Gap of an XYZ ferromagnet at its factorizing field on the centred square lattice

Spins ½ sit on the centred square lattice (each corner site has 4 axial bonds and 4 diagonal bonds; each centre site has 4 diagonal bonds). H sums a term h over the bonds: P + (1/2)Q on axial bonds and 2P + 2Q on diagonal bonds, where P projects on 3|↑↑⟩ − 4|↓↓⟩ and Q on the singlet. Bound the least nonzero level Δ in the limit of large tori.

All bounds are rounded outwards (lower ones down, upper ones up). The percentage width comes from the printed bounds.

In Pauli matrices, h = 3/8 − (73/200)XX′ + (23/200)YY′ + (1/8)ZZ′ − (7/100)(Z + Z′) on axial bonds and h = 1 − (49/50)XX′ − (1/50)YY′ − (7/50)(Z + Z′) on diagonal bonds. The two uniform products of |↑⟩ ± (√3/2)|↓⟩ have zero energy, and overlap by 1/7 per site.

Upper bounds. Call one ground state's spin 0 and the orthogonal spin 1. Then h on axial bonds gives 01 the energy 73/100 and 11 the energy 1/25, with amplitude 23/100 for 01 ↔ 10 and −2√3/25 for 01 ↔ 11; h on diagonal bonds gives 01 the energy 49/25 and 11 the energy 2/25, with amplitude −1/25 for 01 ↔ 10 and −4√3/25 for 01 ↔ 11. Waves of a few flips become orthogonal to both ground states on large tori. One flip spread evenly over all sites costs 2 × 24/25 + 4 × 48/25 = 48/5. The normalized uniform waves of one flip on corner sites, one flip on centre sites, two on axial bonds and two on diagonal bonds have the matrix [[292/25,−4/25,−4√6/25,−8√3/25], [−4/25,196/25,0,−8√3/25], [−4√6/25,0,201/10,−2√2/25], [−8√3/25,−8√3/25,−2√2/25,761/50]], whose lowest level gives Δ ≤ 7.7881. The best one-flip Bloch wave found gives Δ ≤ 7.834. Bloch waves of all configurations within 1, 2 moves of one flip (8, 50 per cell, 0.03 s) give 7.7881, 7.7873, and 99.4% of the best one's weight is on single flips. Allowing up to 4 moves gains nothing in the first 5 digits.

Lower bounds come from H² ≥ γH. In H², products of disjoint bonds are ≥ 0, and adjacent ones obey {h,h′} ≥ −c(h + h′), with c set by the worse parity sector of three spins:
axial then axial, on ↓↑↑, ↑↓↑, ↑↑↓, ↓↓↓: h + h′ = [[61,−25,0,−48], [−25,50,−25,0], [0,−25,61,−48], [−48,0,−48,128]]/100, {h,h′} = [[1800,−1525,2929,−4272], [−1525,1250,−1525,2400], [2929,−1525,1800,−4272], [−4272,2400,−4272,8192]]/10000, c = 0.1851 ≤ 0.186
axial then diagonal, on ↑↑↑, ↓↓↑, ↓↑↓, ↑↓↓: h + h′ = [[108,−48,0,−96], [−48,164,−100,0], [0,−100,125,−25], [−96,0,−25,153]]/100, {h,h′} = [[1296,−2064,1800,−1464], [−2064,3200,−2225,1777], [1800,−2225,1250,−1425], [−1464,1777,−1425,1600]]/2500, c = 0.2316 ≤ 0.232
diagonal then diagonal, on ↑↑↑, ↓↓↑, ↓↑↓, ↑↓↓: h + h′ = [[36,−24,0,−24], [−24,57,−25,0], [0,−25,50,−25], [−24,0,−25,57]]/25, {h,h′} = [[648,−1032,1200,−1032], [−1032,1600,−1425,1201], [1200,−1425,1250,−1425], [−1032,1201,−1425,1600]]/625, c = 7/25
Also (1/2)h ≤ h² ≤ h on axial bonds and h² = 2h on diagonal bonds. So the weakest bonds, the axial ones, are left with γ = 1/2 − 6 × 0.186 − 8 × 0.232 ≈ −2.5, which proves nothing.

Knabe's argument squares the star of bonds at each site, which counts each adjacent pair once and each h² twice. The star of 8 at corner sites has gap ≥ 0.707 and the star of 4 at centre sites has gap ≥ 1.921 (a root of 625x³ − 7150x² + 24553x − 25212). Then the weakest bonds, the axial ones, are left with γ = 0.707 + 0.707 − 1, and Δ ≥ 0.414.
The triangles of bonds have gap 111/50. Square each instead, correct the count of h², and pay c for the adjacent pairs left over. Then the weakest bonds, the diagonal ones, are left with γ = 2 × 2.22 − 2 − 4 × 0.28 − 2 × 0.232, and Δ ≥ 0.856.

A semidefinite program instead splits H² − γH, sharing out its nearby products and each P and Q among clusters so that every cluster's operator is ≥ 0:
clusters added | shapes so far | unknown weights | Δ ≥ | seconds
three connected sites | 7 | 18 | 1.52 | 0.04
a site with its neighbours and all their mutual bonds | 9 | 54 | 7.772 | 8
loops of 3 and 4 sites | 10 | 58 | 7.772 | 6
all connected sets of 4 | 31 | 245 | 7.772 | 7
all connected sets of 5 | 123 | 1630 | 7.7849 | 16
two loops with a common bond, up to 7 sites | 124 | 1644 | 7.7849 | 16
Without the products of disjoint bonds, the last row would give 3.80.

So 7.7849 ≤ Δ ≤ 7.7873, a width of 0.031% of the upper bound.